Sharing out the kinetic energy in HeH₅⁶⁺ as a pentagonal pyramid

Nuclei 1–5 (charge 1) are at height z = 0, 1.7 from the z axis, at azimuths 0°, 72°, …, 288°; nucleus 6 (charge 2) is at (0,0,2.4). They are held fixed. An electron in ℝ³, at distances r₁, …, r₆ from them, has H = −½Δ − 1/r₁ − … − 1/r₅ − 2/r₆ in atomic units. How well do fragments of fewer than 6 nuclei bound its ground energy E from below?

Bounds are rounded outwards (lower ones down, upper ones up). Gaps, and the percentages of them closed, come from the printed bounds.

The point group C₅v makes the sites within {1–5} equivalent. The distances are
site | to 1 | to 2 | to 3 | to 4 | to 5 | to 6
1 | 0 | 1.998 | 3.23 | 3.23 | 1.998 | 2.94
6 | 2.94 | 2.94 | 2.94 | 2.94 | 2.94 | 0

If H is an average of Hamiltonians with charges on fewer sites, E is at least the average of their ground energies, since H's ground state is a trial state for each of these fragments. If each fragment's weight is shared among its images under C₅v, it's enough to match the total charges 5 on {1–5} and 2 on {6}. Single atoms do best with charge 7 each and the weights 5/7 and 2/7, which gives E ≥ −24.5. For more sites, a search with linear programs picks weights, and charges in steps of 0.5. Pairs are certified in spheroidal coordinates, larger fragments by Birman–Schwinger.

With nearest-neighbour pairs:
−½Δ − 3.5/r₁ − 3.5/r₂ (sites 1.998 apart) ≥ −7.95, weight 3/7
−½Δ − 3.5/r₁ − 3.5/r₆ (sites 2.94 apart) ≥ −7.33, weight 4/7
The charges add up: (3/7)(7) + (4/7)(3.5) = 5 on {1–5}; (4/7)(3.5) = 2 on {6}. So E ≥ −(3/7)(7.95) − (4/7)(7.33) ≥ −7.60.

With all pairs:
−½Δ − 3.5/r₁ − 3.5/r₃ (sites 3.23 apart) ≥ −7.22, weight 3/7
−½Δ − 3.5/r₁ − 3.5/r₆ (sites 2.94 apart) ≥ −7.33, weight 4/7
The charges add up: (3/7)(7) + (4/7)(3.5) = 5 on {1–5}; (4/7)(3.5) = 2 on {6}. So E ≥ −(3/7)(7.22) − (4/7)(7.33) ≥ −7.29.

With triples:
−½Δ − 2.5/r₁ − 2.5/r₂ − 2.5/r₄ (sites 1.998, 3.23, 3.23 apart) ≥ −5.34, weight 2/15
−½Δ − 2/r₁ − 2/r₃ − 2/r₆ (sites 3.23, 2.94, 2.94 apart) ≥ −3.45, weight 1/3
−½Δ − 2.5/r₁ − 2.5/r₃ − 2.5/r₆ ≥ −4.89, weight 8/15
The charges add up: (2/15)(7.5) + (1/3)(4) + (8/15)(5) = 5 on {1–5}; (1/3)(2) + (8/15)(2.5) = 2 on {6}. So E ≥ −(2/15)(5.34) − (1/3)(3.45) − (8/15)(4.89) ≥ −4.47.

With quadruples:
−½Δ − 1.5/r₁ − 1.5/r₂ − 2/r₄ − 2/r₆ (sites 1.998, 3.23, 2.94, 3.23, 2.94, 2.94 apart) ≥ −3.81, weight 1
Its images average to H, so E ≥ −3.81.

All 6 nuclei together, with 17 Sturmian shells each, give −3.759 ≤ E ≤ −3.726 in 2.4 s. Gaps are measured from −3.726.
fragments | site sets tried | lower | gap/(−E) | previous gap closed | added time
atoms | 2 | −24.5 | 558% | – | –
nearest-neighbour pairs | 2 | −7.60 | 104% | 81% | 90 ms
all pairs | 3 | −7.29 | 96% | 8% | 60 ms
triples | 4 | −4.47 | 20% | 79% | 12 s
quadruples | 3 | −3.81 | 2.3% | 89% | 10 s
About 41% of the last gap is slack in the fragments' own floors, judging by uncertified energies.

By weight, the chosen pairs are 3.06 apart, against 2.72 over all 15 pairs. Searching again without one pair and its equivalents takes −7.29 to −10.90 for {1,6} and −7.60 for {1,3}. The pair bound lets each fragment choose its own state, with these uncertified moments:
state | ⟨−½Δ⟩ | ⟨1/r⟩ at 1–5 | ⟨1/r⟩ at 6
{1,3}, charges 3.5, 3.5 | 6.11 | 1.90 | –
{1,6}, charges 3.5, 3.5 | 6.09 | 1.92 | 1.92
all 6 | 1.8 | 0.366 | 1.87
On average they pay 6.10 of kinetic energy for 13.4 of attraction, where the real state pays 1.8 for 5.5.

The nuclei repel by at least 7.448, so the −7.60 from nearest-neighbour pairs, unlike the atoms' bound, puts this geometry above −2, the energy of He⁺ and 5 distant bare nuclei.